Testing second-order perturbation theory for a quartic single well

(a) A particle on the line has H = −d²/dx² + V with V = x⁴/2 + x² + x/5 (ħ²/2m = 1). E₀ is its lowest energy. Let C be the energy through second order in P = x⁴/2 + x/5. First order is too high and the second-order term is negative, which suggests E₀ ≥ C. Prove or refute this.
(b) As in (a), with V = x⁴ + x² + x/5 and P = x⁴ + x/5.

Bounds are rounded outwards (lower ones down, upper ones up), and in the proof C is rounded towards E₀. Gaps and percentages come from the rounded numbers as printed.

(a) Without P the state is φ = e^(−x²/2), at energy 1. Averaging over the normalized φ², x is Gaussian with mean 0 and variance 1/2, so ⟨x⟩ = 0, ⟨x²⟩ = 1/2, ⟨x³⟩ = 0, ⟨x⁴⟩ = 3/4, ⟨x⁵⟩ = 0, ⟨x⁶⟩ = 15/8 and ⟨x⁸⟩ = 105/16. Then the first order is ⟨x⁴/2 + x/5⟩ = 3/8. The correction gφ solves −g″ + 2xg′ = −x⁴/2 − x/5 + 3/8, and matching powers gives g = −x⁴/16 − 3x²/16 − x/10. The second order is
  ⟨g(P − 3/8)⟩ = ⟨−x⁸/32 − 3x⁶/32 − x⁵/16 + 3x⁴/128 − 3x³/80 + 161x²/3200 + 3x/80⟩ = −105/512 − 45/256 + 9/512 + 161/6400 = −541/1600
so C = 1 + 3/8 − 541/1600 = 1659/1600 < 1.037.

For real W(x), integrating ‖ψ′ + Wψ‖² by parts gives H = A†A + U, with A = d/dx + W and U = V + W′ − W². As A†A ≥ 0, E₀ ≥ inf U, and a number lies under U if the difference can be written with no negative term. With W = bx + a, U = x⁴/2 + (1 − b²)x² + (1/5 − 2ab)x + b − a², and inf U is largest near a = 0.0838 and b = 1.19. For W = 7x/6 + 1/12,
  W′ = 7/6 and W² = 49x²/36 + 7x/36 + 1/144
  U = x⁴/2 − 13x²/36 + x/180 + 167/144
  U − 13/12 = x⁴/2 − 13x²/36 + x/180 + 11/144 = (1/2)(x² − 3/8)² + (1/72)(x + 1/5)² + 53/9600 ≥ 0
so E₀ ≥ 13/12 > 1.083. That exceeds C, so the claim is true here.

Upper bound. The mean energy of any trial state is at least E₀. Take ψ = φ = e^(−3(x + 1/15)²/4), so that ψ′/φ = −3x/2 − 1/10. Averaging over the normalized φ², x is Gaussian with mean −1/15 and variance 1/3, so ⟨x⟩ = −1/15, ⟨x²⟩ = 76/225 and ⟨x⁴⟩ = 17326/50625. Then
  kinetic = ⟨9x²/4 + 3x/10 + 1/100⟩ = 19/25 − 1/50 + 1/100 = 3/4
  potential = ⟨x⁴/2 + x² + x/5⟩ = 8663/50625 + 76/225 − 1/75 = 25088/50625
and E₀ ≤ 3/4 + 25088/50625 < 1.246.

So 1.083 ≤ E₀ ≤ 1.246, a gap of 13% of the zero-point energy (1.25). Numerically (uncertified) E₀ ≈ 1.2368. On the same scale the lower bound misses it by 12%, and the upper by 0.74%. C ≈ 1.0369 lies below the numerical E₀ by 16% of that scale.

(b) Without P the state is φ = e^(−x²/2), at energy 1. Averaging over the normalized φ², x is Gaussian with mean 0 and variance 1/2, so ⟨x⟩ = 0, ⟨x²⟩ = 1/2, ⟨x³⟩ = 0, ⟨x⁴⟩ = 3/4, ⟨x⁵⟩ = 0, ⟨x⁶⟩ = 15/8 and ⟨x⁸⟩ = 105/16. Then the first order is ⟨x⁴ + x/5⟩ = 3/4. The correction gφ solves −g″ + 2xg′ = −x⁴ − x/5 + 3/4, and matching powers gives g = −x⁴/8 − 3x²/8 − x/10. The second order is
  ⟨g(P − 3/4)⟩ = ⟨−x⁸/8 − 3x⁶/8 − x⁵/8 + 3x⁴/32 − 3x³/40 + 209x²/800 + 3x/40⟩ = −105/128 − 45/64 + 9/128 + 209/1600 = −529/400
so C = 1 + 3/4 − 529/400 = 171/400 < 0.428.

With W = ax, U = x⁴ + (1 − a²)x² + x/5 + a, and inf U is largest near a = 1.27. For W = x,
  W′ = 1 and W² = x²
  U = x⁴ + x/5 + 1
  U − 47/50 = x⁴ + x/5 + 3/50 = (x + 2/5)²[(x − 2/5)² + 9/50] + (7/50)(x + 1/5)² ≥ 0
so E₀ ≥ 47/50 = 0.94. That exceeds C, so the claim is true here.

Upper bound. Take ψ = φ = e^(−5x²/6), so that ψ′/φ = −5x/3. Averaging over the normalized φ², x is Gaussian with mean 0 and variance 3/10, so ⟨x⟩ = 0, ⟨x²⟩ = 3/10 and ⟨x⁴⟩ = 27/100. Then
  kinetic = ⟨25x²/9⟩ = 5/6
  potential = ⟨x⁴ + x² + x/5⟩ = 27/100 + 3/10 = 57/100
and E₀ ≤ 5/6 + 57/100 = 421/300 < 1.404.

So 0.940 ≤ E₀ ≤ 1.404, a gap of 33% of the zero-point energy (1.40). Numerically (uncertified) E₀ ≈ 1.3886. On the same scale the lower bound misses it by 32%, and the upper by 1.1%. C = 0.4275 lies below the numerical E₀ by 69% of that scale.